Eight s and d bosons between the U(5), O(6) and SU(3) limits: the lowest L = 0 level

In the interacting boson model of a nucleus, eight bosons occupy one s and five d states. With n_d the number of d bosons, d̃_m = (−1)^m d_(−m) and T_k = [d† × d̃] coupled to rank k,
H = 40 n_d − Q·Q − n_d², Q = d†s + s†d̃ − 0.2 (√7/2) T₂,
in units of the quadrupole strength. Bound E, the lowest energy with angular momentum L = 0.

After allowing for any numerical error, bounds are rounded outwards (lower ones down, upper ones up), and gaps come from the printed numbers. In the pair matrices, diagonal elements are rounded down, and the others away from zero.

Q = 0.8 Q′ + 0.2 Q″ mixes generators of O(6) and SU(3), so Q·Q = 0.8 Q′·Q′ + 0.2 Q″·Q″ − 0.28 T₂·T₂. In the labels σ of O(6) and τ of O(5), Q′·Q′ = σ(σ + 4) − τ(τ + 3), while Q″·Q″ = C/2 − 3L(L + 1)/8 with the SU(3) Casimir C = λ² + μ² + λμ + 3λ + 3μ, and T₂·T₂ = [4n_d(n_d + 5) − 4τ(τ + 3) + L(L + 1)]/14. So at L = 0, H = f − 0.8 σ(σ + 4) − 0.1 C, with f = 40.4 n_d − 0.92 n_d² + 0.72 τ(τ + 3), and E is at least the sum of the parts' minima. This L allows τ = 0, 3, 6 with n_d = τ, τ + 2, …, and f is least at n_d = 0, τ = 0. With σ ≤ 8 and C ≤ 16·19 (at λ = 16, μ = 0), E ≥ 0 − 76.8 − 30.4 ≥ −107.20. The first two parts both conserve τ, and together are tridiagonal in n_d, since σ(σ + 4) = 8·12 − P†P with P = d̃·d̃ − s². At τ = 0 the diagonal is (−32, 32.32, 102.08, 177.28, 257.92) and the off-diagonal −0.8·(√560, √840, √648, √176), with no eigenvalue below −37.45. Next, τ = 3 has none below 61.32 and τ = 6 none below 172.42. So E ≥ −37.45 − 30.4 ≥ −67.85.

H is also a sum over 28 pairs, once one-body terms are shared among 7 partners. On the pair states (s², d²) of spin 0, (sd, d²) of spin 2 and d² of spin 4, the pair Hamiltonian, rounded so that its lowest eigenvalues can only fall, is [−1.4286, −4.4722; −4.4722, 8.6971], [2.7042, 0.7484; 0.7484, 8.8671] and 8.7971, with lowest eigenvalues ≥ −3.121, 2.6146 and 8.7971. So E ≥ 28·(−3.121) ≥ −87.39. Fixing ⟨L·L⟩ = 0 gives −64.61. That optimum is no state, since its unrounded moments give ⟨|d†s − s†d̃|²⟩ ≈ −7.9 and ⟨T₃·T₃⟩ ≈ −1.8.

Squares of one-body operators can't be negative, so they can be subtracted from H first, as can any multiple of L·L, which vanishes in this sector. The best choice, rounded, is O₁†·O₁ + 4.91 T₃·T₃ + 0.706 L·L, with O₁ = −0.34 d†s + 1.52 s†d̃ + 0.24 (√7/2) T₂. The pair matrices become [−1.5938, −2.161; −2.161, 26.8523], [−1.7359, 0.2186; 0.2186, 1.4271] and −1.7537, with lowest eigenvalues ≥ −1.7571, −1.751 and −1.7537. So E ≥ 28·(−1.7571) ≥ −49.20. Unrounded, the bound is −49.19. Reoptimized, it falls to −56.38 without the squares of rank 2 and −49.24 without T₃·T₃, while any other one kind can be left out to these digits.

The lowest L = 0 states of the three symmetry limits, and diagonalization (105 states), give upper bounds. The relaxations' moments are uncertified.
source | bound on E | ⟨n_d⟩ | ⟨n_d²⟩ | ⟨Q·Q⟩
U(5) vibrator | ≤ −39.99 | 0 | 0 | 40.00
O(6) γ-soft rotor | ≤ 15.84 | 3.11 | 12.06 | 96.55
SU(3) rotor | ≤ 82.37 | 4.98 | 26.80 | 89.94
diagonalization | ≤ −49.01 | 0.28 | 0.61 | 59.52
with squares (30 ms) | ≥ −49.19 | 0.29 | 0.64 | 60.28
pairs and L·L (20 ms) | ≥ −64.61 | 0.59 | 4.71 | 83.45
So −49.19 ≤ E ≤ −49.01, with the lower bound from the unrounded squares, which aren't printed. Relative to the quadrupole energy 59.52, the gaps are 98% for the separate Casimirs, 32% for the tridiagonal bound, 26% for pairs with ⟨L·L⟩ fixed and 0.30% with squares.

Two lower bounds and the upper bound, for even L up to 8:
L | tridiagonal | with squares | E ≤
0 | −67.85 | −49.19 | −49.01
2 | −36.11 | −43.25 | −20.07
4 | −1.77 | −29.24 | 11.75
6 | 34.91 | −7.20 | 46.11
8 | 73.69 | 23.10 | 82.69
E(2) − E(0) lies between 12.90 and 29.12, and the ratio [E(4) − E(0)]/[E(2) − E(0)] between 1.62 and 4.72.